Two-electron density-matrix bounds for OBCHO, (8e, 8o)

The model geometry is planar Cs, with these bond lengths in Å: B–O1 1.20; B–C 1.58; C–O2 1.20; C–H 1.11. Angles: O1–B–C 180°, O2–C–B 121°, H–C–B 118°. H is the Coulomb Hamiltonian of 8 electrons in the 8 natural orbitals of a ¹A′ CASSCF/cc-pVDZ solution, with 10 inner orbitals (10 a′) kept full. This finite model is defined by its integrals in double precision, and its lower bounds say nothing about the continuum.

Orbitals (Cs labels; main atomic weights):
1 (a′): σ(B–O1); O1 2p 70%, B 2p 14%
2 (a′): in-plane π(B–O1); O1 2p 75%, B 2p 24%
3 (a″): π(B–O1); O1 2p 73%, B 2p 25%
4 (a″): π(C–O2); O2 2p 60%, C 2p 38%
5 (a″): π*(C–O2); C 2p 51%, O2 2p 38%
6 (a′): in-plane π*(B–O1); B 2p 63%, O1 2p 21%, non-valence 15%
7 (a″): π*(B–O1, B–C); B 2p 57%, O1 2p 18%, non-valence 16%
8 (a′): σ*(B–O1); B 2s 36%, B 2p 15%, O1 2s 13%, non-valence 23%

The determinant Φ with occupations |22220000⟩ lies at −212.8922 hartree. E is H's lowest singlet eigenvalue, in millihartree (mEh) from there, and −E will be called the correlation energy. How closely does each positivity condition bound E, and what does it forbid?

Energy bounds are rounded outwards (lower ones down, upper ones up). The gaps and percentages that follow come from the printed numbers, and are rounded down where marked ≥.

⟨H⟩ is linear in the one- and two-electron density matrices (the moments), so its minimum under conditions that every state obeys is a lower bound, here certified in interval arithmetic. The minimizing moments are called the optimum. With annihilators a, occupations n = a†a and their total N, ⟨B†B⟩ ≥ 0 for any linear combination B of monomials aa (D), a†a† (Q) or a†a (G). For aaa (T1) or a†aa (T2), the three-electron terms cancel in ⟨B†B + BB†⟩ ≥ 0. The moments are spin-invariant, and obey the sum rules ⟨X(N − 8)⟩ = ⟨XS_z⟩ = 0 for X = 1 or a†a. So the 8 electrons form 10 singlet and 18 triplet pairs, as do the 8 holes. The 580 distinct moments fill blocks of these sizes.
operators | A′ | A″
D, Q, spin 0 | 20 | 16
D, Q, spin 1 | 12 | 16
G, spin 0 | 32 | 32
G, spin 1 | 32 | 32
T1, spin 1/2 | 84 | 84
T1, spin 3/2 | 28 | 28
T2, spin 1/2 | 256 | 256
T2, spin 3/2 | 112 | 112

H couples Φ by V = 170 mEh to a function with occupations |22202000⟩ that lies Δ = 783 above it, so those two alone reach about Δ/2 − √(V² + Δ²/4) = −35. Full CI (900 ¹A′ functions) gives a state Ψ with the leading weights |22220000⟩ 0.908, |22202000⟩ 0.040, |21120110⟩ 0.011, |20220200⟩ 0.0086, |22020020⟩ 0.0064, |11220101⟩ 0.0063 and occupations 1.979, 1.959, 1.959, 1.911, 0.092, 0.041, 0.038, 0.021. Ψ proves E ≤ −156.517 and is numerically exact, so a lower bound's gap to that is its own slack. Among cheaper upper bounds, CISD (81 functions) gives −144.2, CISDT (289 functions) gives −144.8 and CISDTQ (611 functions) gives −156.04.

In the ladder, Pauli caps each spin orbital at one electron. An eigenvalue is the least value of a condition's mean square over B with coefficients of norm 1, and the last column has those below −10⁻⁵ of the next two conditions, at each optimum.
conditions | E ≥ | gap | gap over −E | seconds | eigenvalues
D | −6163 | 6006.483 | 3838% | 0.09 | Q −3.0, G −12
D+Pauli | −4513 | 4356.483 | 2783% | 0.1 | Q −1.0, G −6.0
DQ | −918 | 761.483 | 487% | 0.1 | G −1.6, T1 −0.50
DG | −164.95 | 8.433 | 5.4% | 0.2 | Q −0.031, T1 −0.026
DQG | −160.64 | 4.123 | 2.6% | 0.2 | T1 −0.0031, T2 −0.0057
DQG+T1 | −159.25 | 2.733 | 1.7% | 0.5 | T2 −0.00091
DQG+T2 | −157.043 | 0.526 | 0.34% | 3.7 | –
DQG+T1+T2 | −157.043 | 0.526 | 0.34% | 4.1 | –

D alone lets orbital 4 [π(C–O2)] hold 3.69 electrons, and Pauli closes 27% of the D gap.

The D+Pauli optimum violates Q, for example on orbital 4 [π(C–O2)]. For B = a†₄↑a†₄↓, B†B = (1−n₄↑)(1−n₄↓) = 1 − n₄↑ − n₄↓ + n₄↑n₄↓ has the mean 0.044 in Ψ, but −0.957 in that optimum. In all, Q closes 83% of the D+Pauli gap. Imposing this inequality alone gives E ≥ −4004, or 14% of the gain from Q.

The DQ optimum violates G, for example on orbitals 1 [σ(B–O1)], 4 [π(C–O2)], 5 [π*(C–O2)] and 8 [σ*(B–O1)]. Take B₁ = a†₈↑a₅↓ and B₂ = a†₁↑a₄↓.
rounded mean of | Ψ | DQ
B₁†B₁ = n₅↓(1−n₈↑) = n₅↓ − n₅↓n₈↑ | 0.045 | 0.325
B₂†B₂ = (1−n₁↑)n₄↓ = n₄↓ − n₁↑n₄↓ | 0.010 | −0.021
B₁†B₂ = a†₅↓a₈↑a†₁↑a₄↓ = a†₁↑a†₅↓a₈↑a₄↓ | 0.000 | −0.374
The last column's −0.021 for B₂ is already impossible, and the cross term makes it worse. For B = B₁ + B₂, ⟨B†B⟩ = 0.325 − 0.021 − 2×0.374 = −0.444, against 0.055 in Ψ. In all, G closes 99.5% of the DQ gap. Imposing this 2×2 block alone gives E ≥ −914, or 0.5% of the gain from G. All of G on these 4 orbitals gives E ≥ −770, or 20% of that gain.

The DG optimum violates Q, for example on orbitals 2 [in-plane π(B–O1)], 4 [π(C–O2)] and 5 [π*(C–O2)]. Take B₁ = a†₅↑a†₅↓, B₂ = a†₄↑a†₄↓ and B₃ = a†₂↑a†₂↓.
rounded mean of | Ψ | DG
B₁†B₁ = (1−n₅↑)(1−n₅↓) = 1 − n₅↑ − n₅↓ + n₅↑n₅↓ | 0.950 | 0.944
B₂†B₂ = (1−n₄↑)(1−n₄↓) = 1 − n₄↑ − n₄↓ + n₄↑n₄↓ | 0.044 | 0.042
B₃†B₃ = (1−n₂↑)(1−n₂↓) = 1 − n₂↑ − n₂↓ + n₂↑n₂↓ | 0.010 | 0.008
B₁†B₂ = a₅↓a₅↑a†₄↑a†₄↓ = a†₄↑a†₄↓a₅↓a₅↑ | −0.199 | −0.203
B₁†B₃ = a₅↓a₅↑a†₂↑a†₂↓ = a†₂↑a†₂↓a₅↓a₅↑ | −0.001 | 0.006
B₂†B₃ = a₄↓a₄↑a†₂↑a†₂↓ = a†₂↑a†₂↓a₄↓a₄↑ | 0.000 | −0.014
For B = B₁ + 4B₂ + 3B₃, the last column gives ⟨B†B⟩ = 0.944 + 16×0.042 + 9×0.008 − 8×0.203 + 6×0.006 − 24×0.014 = −0.236, against 0.146 in Ψ. In all, Q closes 51% of the DG gap. Imposing this 3×3 block alone gives E ≥ −164.90, or 1.2% of the gain from Q. All of Q on these 3 orbitals gives E ≥ −164.74, or 4.9% of that gain.

The DQG optimum violates T1, for example on orbitals 4 [π(C–O2)], 5 [π*(C–O2)] and 7 [π*(B–O1, B–C)]. For B = a₇↑a₅↑a₄↑ (braces are anticommutators), {B†, B} = n₄↑n₅↑n₇↑ + (1−n₄↑)(1−n₅↑)(1−n₇↑) = 1 − n₄↑ − n₅↑ − n₇↑ + n₄↑n₅↑ + n₄↑n₇↑ + n₅↑n₇↑ has the rounded mean 0.0000 in Ψ, but −0.0013 in that optimum. In all, T1 closes 34% of the DQG gap. Imposing this inequality alone gives E ≥ −160.53, or 7.9% of the gain from T1. All of T1 on these 3 orbitals gives E ≥ −160.52, or 8.6% of that gain.

The DQG optimum violates T2, for example on orbitals 2 [in-plane π(B–O1)], 5 [π*(C–O2)] and 6 [in-plane π*(B–O1)]. For B = a†₅↓a₆↑a₂↑, {B†, B} = n₂↑(1−n₅↓)n₆↑ + (1−n₂↑)n₅↓(1−n₆↑) = n₅↓ − n₂↑n₅↓ + n₂↑n₆↑ − n₅↓n₆↑ has the mean 0.0009 in Ψ, but −0.0007 in that optimum. In all, T2 closes 87% of the DQG gap. Imposing this inequality alone gains next to nothing. All of T2 on these 3 orbitals gains next to nothing.

The DQG+T1 optimum violates T2, for example on orbitals 3 [π(B–O1)], 4 [π(C–O2)], 5 [π*(C–O2)] and 7 [π*(B–O1, B–C)]. Take B₁ = a†₄↓a₇↑a₅↑, B₂ = a†₅↓a₇↑a₄↑, B₃ = a†₅↓a₅↑a₄↑ and B₄ = a†₅↓a₅↑a₃↑.
rounded mean of | Ψ | DQG+T1
{B₁†, B₁} = (1−n₄↓)n₅↑n₇↑ + n₄↓(1−n₅↑)(1−n₇↑) = n₄↓ − n₄↓n₅↑ − n₄↓n₇↑ + n₅↑n₇↑ | 0.936449 | 0.935554
{B₂†, B₂} = n₄↑(1−n₅↓)n₇↑ + (1−n₄↑)n₅↓(1−n₇↑) | 0.056535 | 0.056680
{B₃†, B₃} = n₄↑n₅↑(1−n₅↓) + (1−n₄↑)(1−n₅↑)n₅↓ | 0.003798 | 0.004228
{B₄†, B₄} = n₃↑n₅↑(1−n₅↓) + (1−n₃↑)(1−n₅↑)n₅↓ | 0.002439 | 0.002700
{B₁†, B₂} = −[n₇↑ + (1−n₇↑)]a†₅↑a†₅↓a₄↓a₄↑ = −a†₅↑a†₅↓a₄↓a₄↑ | 0.198905 | 0.199258
{B₁†, B₃} = −[n₅↑ + (1−n₅↑)]a†₅↓a†₇↑a₄↓a₄↑ = −a†₅↓a†₇↑a₄↓a₄↑ | −0.032818 | −0.032332
{B₁†, B₄} = −[n₅↑ + (1−n₅↑)]a†₅↓a†₇↑a₄↓a₃↑ = −a†₅↓a†₇↑a₄↓a₃↑ | 0.005454 | 0.007270
{B₂†, B₃} = [n₄↑(1−n₅↓) − (1−n₄↑)n₅↓]a†₇↑a₅↑ = (n₄↑ − n₅↓)a†₇↑a₅↑ | −0.013007 | −0.013295
{B₂†, B₄} = [(1−n₅↓) + n₅↓]a†₄↑a†₇↑a₅↑a₃↑ = a†₄↑a†₇↑a₅↑a₃↑ | 0.001117 | 0.001795
{B₃†, B₄} = [n₅↑(1−n₅↓) − (1−n₅↑)n₅↓]a†₄↑a₃↑ = (n₅↑ − n₅↓)a†₄↑a₃↑ | 0.000210 | 0.000442
For B = 2B₁ − 15B₂ − 32B₃ + 10B₄, the last column gives ⟨B†B + BB†⟩ = 4×0.935554 + 225×0.056680 + 1024×0.004228 + 100×0.002700 − 60×0.199258 + 128×0.032332 + 40×0.007270 − 960×0.013295 − 300×0.001795 − 640×0.000442 = −0.016076, against 0.127567 in Ψ. In all, T2 closes 81% of the DQG+T1 gap. Imposing this 4×4 block alone gains next to nothing. All of T2 on these 4 orbitals gives E ≥ −159.23, or 0.9% of the gain from T2.

The optima's moments, here and above, are uncertified. In this selection, n with no arrow counts both spins, and S is an orbital's spin.
rounded mean of | Ψ | DQG+T1+T2 | DQG+T1 | DQG | DQ
n₁ | 1.979 | 1.979 | 1.978 | 1.978 | 1.652
n₂ | 1.959 | 1.958 | 1.956 | 1.955 | 1.650
n₃ | 1.959 | 1.958 | 1.956 | 1.954 | 1.639
n₄ | 1.911 | 1.911 | 1.911 | 1.910 | 1.010
n₅ | 0.092 | 0.092 | 0.093 | 0.096 | 0.982
n₆ | 0.041 | 0.042 | 0.043 | 0.044 | 0.350
n₇ | 0.038 | 0.039 | 0.040 | 0.041 | 0.369
n₈ | 0.021 | 0.021 | 0.022 | 0.023 | 0.348
a†₅↑a†₅↓a₄↓a₄↑ | −0.199 | −0.199 | −0.199 | −0.200 | 0.012
a†₆↑a†₆↓a₂↓a₂↑ | −0.096 | −0.097 | −0.099 | −0.098 | −0.328
a†₇↑a†₇↓a₃↓a₃↑ | −0.083 | −0.084 | −0.085 | −0.084 | −0.267
S₂·S₆ | −0.013 | −0.013 | −0.014 | −0.014 | −0.003
S₃·S₇ | −0.011 | −0.011 | −0.012 | −0.011 | −0.029

So −157.043 ≤ E ≤ −156.517. CISD provably holds at least 144.2/160.64 ≥ 89.7% of the correlation energy by DQG, and 144.2/157.043 ≥ 91.8% by DQG+T1+T2.